Extended Bose–Hubbard model on the checkerboard lattice at fixed chemical potential: moment bootstrap

Each site of the infinite checkerboard lattice (a square lattice with both diagonals in every second square) holds any number of bosons, n = b†b. A site has 4 square bonds and 2 diagonal bonds.
H = −Σ_square (b_i†b_j + h.c.) − 2 Σ_diagonal (b_i†b_j + h.c.) + (1/3) Σ_square n_i n_j + (2/3) Σ_diagonal n_i n_j + 4 Σ n_i(n_i − 1) − 2 Σ n_i.
Bound e, the lowest energy per site over all particle numbers.

Bounds and proved ranges are rounded outwards (lower ends down, upper ends up). Gaps come from the rounded bounds.

For a first lower bound, dropping (b_i − b_j)†(b_i − b_j) ≥ 0 and n_i n_j ≥ 0 from every bond leaves 4n(n − 1) − 10n on each site. For n = 0, 1, 2, … this convex function starts 0, −10, −12, −6, 8, so e ≥ −12.

Trial states give the upper bounds −5.737 from a mean-field product with ⟨n⟩ = 1.11 and |⟨b⟩| = 1.01; −5.825 from a product of clusters of 4 sites.

The bootstrap works with the moments of a large periodic lattice's ground state, which stays a ground state when averaged over the space group, complex conjugation and the global phase. Let 1 be a neighbour of site 0 across a square bond and 2 be a neighbour across a diagonal bond, and average over the choices. Then
e = −2⟨n⟩ + 4⟨b†²b²⟩ − 4⟨b₀†b₁⟩ − 4⟨b₀†b₂⟩ + (2/3)⟨n₀n₁⟩ + (2/3)⟨n₀n₂⟩.
Minimizing this under constraints that the ground state obeys gives a lower bound. For any operators O, the matrix ⟨O†O′⟩ is positive (positivity), and ⟨[H, O]⟩ = 0 (stationarity). As no O can lower the energy, the matrix G(O, O′) = ½⟨O†[H, O′] + O′†[H, O]⟩ is positive too (stability). For example,
G(b, b) = 2⟨n⟩ − 8⟨b†²b²⟩ + 4⟨b₀†b₁⟩ + 4⟨b₀†b₂⟩ − (4/3)⟨n₀n₁⟩ − (4/3)⟨n₀n₂⟩
G(b†, b†) = −2 + (50/3)⟨n⟩ + 8⟨b†²b²⟩ − 4⟨b₀†b₁⟩ − 4⟨b₀†b₂⟩ + (4/3)⟨n₀n₁⟩ + (4/3)⟨n₀n₂⟩
G(n, n) = 4⟨b₀†b₁⟩ + 4⟨b₀†b₂⟩
G(b², b²) = −4⟨b†²b²⟩ − 16⟨b†³b³⟩ + 8⟨b₀†²b₀b₁⟩ + 8⟨b₀†²b₀b₂⟩ − (8/3)⟨b₀†²b₁†b₀²b₁⟩ − (8/3)⟨b₀†²b₂†b₀²b₂⟩
G(b†b², b†b²) = −6⟨b†²b²⟩ − 22⟨b†³b³⟩ − 8⟨b†⁴b⁴⟩ + 8⟨b₀†²b₀b₁⟩ + 8⟨b₀†²b₀b₂⟩ − (4/3)⟨b₀†²b₁†b₀²b₁⟩ − (4/3)⟨b₀†²b₂†b₀²b₂⟩ + 4⟨b₀†³b₀²b₁⟩ + 4⟨b₀†³b₀²b₂⟩ − (4/3)⟨b₀†³b₁†b₀³b₁⟩ − (4/3)⟨b₀†³b₂†b₀³b₂⟩
G(b†², b†²) = 8 + (368/3)⟨n⟩ + 100⟨b†²b²⟩ + 16⟨b†³b³⟩ − 16⟨b₀†b₁⟩ − 16⟨b₀†b₂⟩ + (32/3)⟨n₀n₁⟩ + (32/3)⟨n₀n₂⟩ − 8⟨b₀†²b₀b₁⟩ − 8⟨b₀†²b₀b₂⟩ + (8/3)⟨b₀†²b₁†b₀²b₁⟩ + (8/3)⟨b₀†²b₂†b₀²b₂⟩
G(b, b†b²) = −6⟨b†²b²⟩ − 8⟨b†³b³⟩ + 4⟨b₀†²b₀b₁⟩ + 4⟨b₀†²b₀b₂⟩ − (4/3)⟨b₀†²b₁†b₀²b₁⟩ − (4/3)⟨b₀†²b₂†b₀²b₂⟩

The first rung is positivity for the operators 1, b₀², b₀³, and b, b† and n on site 0 and its 6 neighbours. Later rungs add stationarity and stability, which grow with the moments in use, and these groups of operators with their adjoints (not counting any that the first rung has):
hops (12 operators): b_i†b_j, n_j on bonds at site 0
far (32 operators): b within two steps
cubics (62 operators): b_i, n_i b_i, n_i b_j, b_i†b_j² on the hops' bonds
pairs (25 operators): b_i², b_i b_j there
quartics (37 operators): b_i†²b_i², b_i†²b_i b_j, n_i n_j there
integers: ⟨O†(n₀ − m)(n₀ − m − 1)O′⟩ is positive, for m = 0…3 and O of degree 2 or less
Each dual certificate is checked in interval arithmetic. Its residual is controlled by a priori bounds ⟨b†ᵏbᵏ⟩ ≤ 2.3, 2.9, 3.8, 6.0, … for k = 1, 2, …, which follow from G(bᵏ, bᵏ) ≥ 0.

Each row keeps the earlier constraints. Where there was a choice, the first column shows the gap that each candidate would leave, and the best was taken. Gaps to −5.825 are relative to the size of the best trial state's hopping energy, which is 8.19.
gap if added | added | moments | largest matrix | e ≥ | gap | seconds (other candidates excluded)
– | first rung | 15 | 8 | −9.188 | 41% | 0.03
– | stationarity and stability | 59 | 8 | −9.188 | 41% | 0.04
hops 8.6%, far 41%, cubics 10%, pairs 41%, quartics 35%, integers 35% | hops | 240 | 20 | −6.533 | 8.6% | 0.2
far 8.6%, cubics 5.9%, pairs 6.5%, quartics 5.4%, integers 8.6% | quartics | 565 | 57 | −6.269 | 5.4% | 0.7
far 5.4%, cubics 5.1%, pairs 5.4%, integers 5.4% | cubics | 1676 | 57 | −6.242 | 5.1% | 8
far 3.8%, pairs 5.1%, integers 5.1% | far | 2684 | 57 | −6.133 | 3.8% | 24
pairs 3.7%, integers 3.7% | integers | 2684 | 57 | −6.131 | 3.7% | 19
– | pairs | 2688 | 57 | −6.129 | 3.7% | 25
The last rung has 147 stationarity equations. Its gap is 6.5% without stability, 5.3% without cubics, 5.1% without far, 5.0% without hops, 4.4% without quartics and still 3.7% without any one of integers, pairs or stationarity.

Some optimal moments of the first and last rungs follow. They are uncertified, and quantities at an optimum use their unrounded values. Extremizing a moment on the last rung, with the energy held below the best trial state's, proves a range for it. A dash marks a first-rung moment that isn't in e, or a range that wasn't calculated.
moment | first rung | last rung | proved range
⟨n⟩ | 1.31 | 1.13 | 1.04 to 1.20
⟨b†²b²⟩ | 0.41 | 0.74 | 0.58 to 0.85
⟨b₀†b₁⟩ | 1.31 | 1.04 | 0.88 to 1.10
⟨b₀†b₂⟩ | 1.312 | 1.059 | –
⟨n₀n₁⟩ | 1.723 | 1.202 | –
⟨b†³b³⟩ | – | 0.275 | –
At the last optimum, G(b, b†b²)² ≤ G(b, b) G(b†b², b†b²) reads 1.43² ≤ 1.60 × 4.07. The density is strictly between 1 and 2, which excludes a Mott insulator of integer filling. In all, −6.129 ≤ e ≤ −5.825. Fitted to the last rung's moments, the operator A ≈ b₀ + 0.37n₀b₀ − 0.19 Σ_square b_j − 0.29 Σ_diagonal b_j + 0.016n₀ Σ_square b_j + 0.027n₀ Σ_diagonal b_j − 0.03 Σ_square n_j b_j + 0.012 Σ_diagonal n_j b_j has ⟨A†A⟩ = 0.0010 before rounding, against 1.1 for its first term alone, so its square is a nearly tight constraint.

With stationarity, stability, hops, quartics and cubics added, at other chemical potentials:
coefficient of Σ n | e ≥ | trial state's e | ⟨n⟩
2 | −2.50 | −2.18 | 0.57 to 0.82
0 | −4.17 | −3.80 | 0.78 to 1.02
−4 | −8.72 | −8.25 | 1.19 to 1.42
−6 | −11.58 | −11.07 | 1.38 to 1.61